Spectral gap of a quantum graph with twelve vertices and 18 wires

The wires are AB, BC, BJ, CI, DJ, EF, EG, FG, FH, FK, GI, GK, HK of length 1; AD, AL, CE, DI, HJ of length 3. The Hamiltonian is −d²/dx², with ψ continuous and outgoing slopes that add up to zero at each vertex, so λ₁ = 0. Bound the gap λ₂. How far does it fall when a wire is cut at its midpoint?

Bounds are rounded outwards (lower ones down, upper ones up). Percentages and ratios come from the printed bounds.

Cutting AL disconnects the graph, so rearrangement compares it only with an interval of the same length 28 (Nicaise): λ₂ ≥ π²/784 ≥ 0.0125.

From above, take ψ linear on each wire, with A = 5, B = 2, C = −1, D = 2, E = −4, F = −4, G = −4, H = −4, I = −2, J = 1, K = −4, L = 10.

wire | ℓ | ∫ψ′² | ∫ψ | ∫ψ²
AB | 1 | 9 | 7/2 | 13
AD | 3 | 3 | 21/2 | 39
AL | 3 | 25/3 | 45/2 | 175
BC | 1 | 9 | 1/2 | 1
BJ | 1 | 1 | 3/2 | 7/3
CE | 3 | 3 | −15/2 | 21
CI | 1 | 1 | −3/2 | 7/3
DI | 3 | 16/3 | 0 | 4
DJ | 1 | 1 | 3/2 | 7/3
EF | 1 | 0 | −4 | 16
EG | 1 | 0 | −4 | 16
FG | 1 | 0 | −4 | 16
FH | 1 | 0 | −4 | 16
FK | 1 | 0 | −4 | 16
GI | 1 | 4 | −3 | 28/3
GK | 1 | 0 | −4 | 16
HJ | 3 | 25/3 | −9/2 | 13
HK | 1 | 0 | −4 | 16
all | 28 | 53 | −9/2 | 1183/3

With its mean removed, λ₂ ≤ 53/(1183/3 − (−9/2)²/28) = 17808/132253 ≤ 0.1347.

On all such functions, ∫ψ′² − 0.129∫ψ² has the diagonal (1.366, 2.871, 2.118, 1.366, 2.118, 3.828, 3.828, 2.118, 2.118, 2.118, 2.871, 0.2043) and the off-diagonals −1.0215 for ℓ = 1 and −0.3978 for ℓ = 3. Of its pivots 1.37, 2.11, 1.62, 1.19, 2.02, 3.31, 2.60, 1.72, 0.624, −1.34, 1.65, 0.011, one is negative, so these functions' gap exceeds 0.129. The rest of a general ψ vanishes at the vertices, adds its energy without a cross term, and costs at least π²/9. By Cauchy–Schwarz, 1/λ₂ ≤ 1/0.129 + 9/π², so λ₂ ≥ 0.1154. Dividing the wires into equal elements, the same two arguments give:

length | nodes | lower | upper | width/upper | time
1 | 22 | 0.1234 | 0.1250 | 1.3% | 2 ms
1/2 | 50 | 0.12363 | 0.12402 | 0.31% | 3 ms
1/4 | 106 | 0.123682 | 0.123780 | 0.079% | 8 ms
1/8 | 218 | 0.123695 | 0.123720 | 0.020% | 30 ms

On a wire of length ℓ, a solution of energy k² is fixed by its end values, which allows an exact count. The number of levels below k² is Σ⌊kℓ/π⌋ plus the number of negative Gaussian pivots of the vertex matrix with diagonal Σ cot kℓ and off-diagonals −1/sin kℓ.

Here every kℓ is below π, so only the pivots count.

k | pivots, A to L | count
0.35171 | 3.86, 5.99, 4.61, 3.35, 5.73, 9.43, 7.40, 4.88, 1.73, −4.19, 4.50, 9.2×10⁻⁷ | 1
0.35172 | 3.86, 5.99, 4.61, 3.35, 5.73, 9.43, 7.40, 4.88, 1.73, −4.19, 4.50, −8.4×10⁻⁵ | 2

The count alone gives 0.1236999 ≤ λ₂ ≤ 0.1237070, and its lower bound is 9.9 times the first one.

A cut only removes a constraint, so it cannot raise λ₂. The same count is repeated for each wire that lies on a loop.

cut | trial ψ at its vertices | new λ₂ ≥ | new λ₂ ≤ | change of midpoint
HJ | −4, 1 | 0.084647 | 0.084648 | −32%
DI | 2, −2 | 0.10097 | 0.10098 | −18%
AB | 5, 2 | 0.057080 | 0.057081 | −54%
AD | 5, 2 | 0.10353 | 0.10354 | −16%
BC | 2, −1 | 0.073133 | 0.073134 | −41%
CE | −1, −4 | 0.10650 | 0.10651 | −14%
GI | −4, −2 | 0.086987 | 0.086988 | −30%
BJ | 2, 1 | 0.11561 | 0.11562 | −6.5%
CI | −1, −2 | 0.11267 | 0.11268 | −8.9%
DJ | 2, 1 | 0.11696 | 0.11697 | −5.4%
EF | −4, −4 | 0.12337 | 0.12338 | −0.27%
EG | −4, −4 | 0.12347 | 0.12348 | −0.18%
FG | −4, −4 | 0.12289 | 0.12290 | −0.65%
FH | −4, −4 | 0.12290 | 0.12291 | −0.65%
FK | −4, −4 | 0.12369 | 0.12370 | unresolved
GK | −4, −4 | 0.12271 | 0.12272 | −0.80%
HK | −4, −4 | 0.12293 | 0.12294 | −0.62%

Among these, the largest fall is 54%, for AB.